Casimir bounds for a Heisenberg magnet on a graph of six sites and nine bonds

Site i has spin sᵢ and spin vector Sᵢ (ħ = 1). Enclose the lowest eigenvalue E₀ of
  (a) H = S₁·S₂ + S₁·S₃ + S₂·S₄ + S₂·S₅ + S₂·S₆ + S₃·S₄ + S₃·S₅ + S₃·S₆ + S₅·S₆, with spin 1/2 on sites 1, 2, 3 and 4; 1 on sites 5 and 6
  (b) H = S₁·S₂ + S₁·S₃ + S₂·S₄ + S₂·S₅ + S₂·S₆ + S₃·S₄ + S₃·S₅ + S₃·S₆ + S₅·S₆, with all spins 1/2
  (c) H = 3S₁·S₂ + 3S₁·S₃ + 3S₂·S₄ + S₂·S₅ + S₂·S₆ + 3S₃·S₄ + S₃·S₅ + S₃·S₆ + S₅·S₆, with all spins 3/2
  (d) H = S₁·S₂ + S₁·S₃ + S₂·S₄ + 2S₂·S₅ + 2S₂·S₆ + S₃·S₄ + 2S₃·S₅ + 2S₃·S₆ + 2S₅·S₆, with all spins 1/2

(a) Giving each term its own lowest eigenvalue, E₀ ≥ −9. Larger blocks can do better, and the addition of angular momenta solves some of them.

If the spins of two groups of sites add up to p ≥ q, the scalar product of their spin vectors is at least −q(p + 1). Allowing stars (a site with some of its neighbours), write H as the sum of the left sides in
  S₅·S₆ ≥ −1·2 = −2
  S₂·(S₁ + S₄ + S₅ + S₆) ≥ −(1/2)·4 = −2
  S₃·(S₁ + S₄ + S₅ + S₆) ≥ −2
So E₀ ≥ −6.

Over all pairs of a group with total spin S, Σ Sᵢ·Sⱼ = [S(S+1) − Σ sᵢ(sᵢ+1)]/2. Allowing fully connected groups, write H as the sum of the left sides in
  S₂·(S₁ + S₄ + S₅ + S₆) ≥ −2
  S₃·(S₁ + S₄) ≥ −(1/2)·2 = −1
  S₃·S₅ + S₃·S₆ + S₅·S₆ ≥ (3/4 − 3/4 − 2·2)/2 = −2
So E₀ ≥ −5. Allowing bipartite blocks (two groups with every bond between them) gains nothing.

For an upper bound, take the state with
  S₂ + S₃ (spin 1) and S₁ + S₄ (spin 1) coupled to spin 0, with scalar product −2
  the singlet S₅·S₆ = −2
In a group of sites at its largest spin p, Sᵢ acts as sᵢ/p times the group's spin, and an inner bond gives sᵢsⱼ. A bond between separate factors of the state gives ⟨Sᵢᶻ⟩⟨Sⱼᶻ⟩. This gives ⟨H⟩ = −1/2 − 1/2 − 1/2 − 1/2 − 2 = −4.

Hence −5 ≤ E₀ ≤ −4, a gap of 25% of the trial energy's depth below the spectrum's mean (at 0). Numerically (uncertified) E₀ ≈ −4.0000, so the lower bound has all of the slack.

(b) Term by term, E₀ ≥ −27/4.

Allowing stars, write H as the sum of the left sides in
  S₅·S₆ ≥ −(1/2)·(3/2) = −3/4
  S₂·(S₁ + S₄ + S₅ + S₆) ≥ −(1/2)·3 = −3/2
  S₃·(S₁ + S₄ + S₅ + S₆) ≥ −3/2
So E₀ ≥ −15/4 = −3.75.

Allowing fully connected groups, write H as the sum of the left sides in
  S₂·(S₁ + S₄ + S₅ + S₆) ≥ −3/2
  S₃·(S₁ + S₄) ≥ −1
  S₃·S₅ + S₃·S₆ + S₅·S₆ ≥ (3/4 − 3·(3/4))/2 = −3/4
So E₀ ≥ −13/4 = −3.25. Allowing bipartite blocks gains nothing.

For an upper bound, take the state with
  S₂ + S₃ (spin 1) and S₁ + S₄ (spin 1) coupled to spin 0, with scalar product −2
  the singlet S₅·S₆ = −3/4
This gives ⟨H⟩ = −1/2 − 1/2 − 1/2 − 1/2 − 3/4 = −11/4 = −2.75.

Hence −3.25 ≤ E₀ ≤ −2.75, a gap of 18% of the trial energy's depth below the spectrum's mean (at 0). Numerically E₀ ≈ −2.7500, so the lower bound has all of the slack.

(c) Term by term, E₀ ≥ −255/4.

Allowing stars, write H as the sum of the left sides in
  S₅·S₆ ≥ −(3/2)·(5/2) = −15/4
  2S₂·(S₁ + S₄) ≥ −2·(3/2)·4 = −12
  S₂·(S₁ + S₄ + S₅ + S₆) ≥ −(3/2)·7 = −21/2
  2S₃·(S₁ + S₄) ≥ −12
  S₃·(S₁ + S₄ + S₅ + S₆) ≥ −21/2
The shared terms add up: 2 + 1 = 3 for S₁·S₂, S₂·S₄, S₁·S₃, S₃·S₄. So E₀ ≥ −195/4 = −48.75.

Allowing fully connected groups, write H as the sum of the left sides in
  2S₁·(S₂ + S₃) ≥ −12
  S₂·(S₁ + S₄ + S₅ + S₆) ≥ −21/2
  S₃·(S₁ + S₄) ≥ −(3/2)·4 = −6
  2S₄·(S₂ + S₃) ≥ −12
  S₃·S₅ + S₃·S₆ + S₅·S₆ ≥ (3/4 − 3·(15/4))/2 = −21/4
Here 2 + 1 = 3 for S₁·S₂, S₁·S₃; 1 + 2 = 3 for S₂·S₄, S₃·S₄. So E₀ ≥ −183/4 = −45.75. Allowing bipartite blocks gains nothing.

For an upper bound, take the state with
  S₂ + S₃ (spin 3) and S₁ + S₄ (spin 3) coupled to spin 0, with scalar product −12
  the singlet S₅·S₆ = −15/4
This gives ⟨H⟩ = 3·(−3) + 3·(−3) + 3·(−3) + 3·(−3) − 15/4 = −159/4 = −39.75.

Hence −45.75 ≤ E₀ ≤ −39.75, a gap of 15% of the trial energy's depth below the spectrum's mean (at 0). Numerically E₀ ≈ −41.1248, so the lower bound has 77% of the slack.

(d) Term by term, E₀ ≥ −21/2.

Allowing stars, write H as the sum of the left sides in
  S₂·(S₁ + S₄ + S₅ + S₆) ≥ −(1/2)·3 = −3/2
  S₃·(S₁ + S₄ + S₅ + S₆) ≥ −3/2
  S₅·(S₂ + S₃ + S₆) ≥ −(1/2)·(5/2) = −5/4
  S₆·(S₂ + S₃ + S₅) ≥ −5/4
Here 1 + 1 = 2 for S₂·S₅, S₂·S₆, S₃·S₅, S₃·S₆, S₅·S₆. So E₀ ≥ −11/2 = −5.5.

Allowing fully connected groups, write H as the sum of the left sides in
  S₂·(S₁ + S₄ + S₅ + S₆) ≥ −3/2
  S₃·(S₁ + S₄ + S₅ + S₆) ≥ −3/2
  S₂·S₅ + S₂·S₆ + S₅·S₆ ≥ (3/4 − 3·(3/4))/2 = −3/4
  S₃·S₅ + S₃·S₆ + S₅·S₆ ≥ −3/4
Here 1 + 1 = 2 for S₂·S₅, S₂·S₆, S₃·S₅, S₃·S₆, S₅·S₆. So E₀ ≥ −9/2 = −4.5. Allowing bipartite blocks gains nothing.

For an upper bound, take the state with
  S₂ + S₃ (spin 1) and S₁ + S₄ + S₅ + S₆ (spin 2) coupled to spin 1 up, with scalar product −3 and ⟨S₁ᶻ⟩ = ⟨S₄ᶻ⟩ = ⟨S₅ᶻ⟩ = ⟨S₆ᶻ⟩ = 3/8, ⟨S₂ᶻ⟩ = ⟨S₃ᶻ⟩ = −1/4
The moments follow from a rule: if spins p and q are coupled to total spin S with Sᶻ = S, the first has the mean z component [S(S+1) + p(p+1) − q(q+1)]/(2S + 2). This gives ⟨H⟩ = −3/8 − 3/8 − 3/8 + 2·(−3/8) + 2·(−3/8) − 3/8 + 2·(−3/8) + 2·(−3/8) + 2·(1/4) = −4.

Hence −4.5 ≤ E₀ ≤ −4, a gap of 13% of the trial energy's depth below the spectrum's mean (at 0). Numerically E₀ ≈ −4.1458, so the lower bound has 71% of the slack.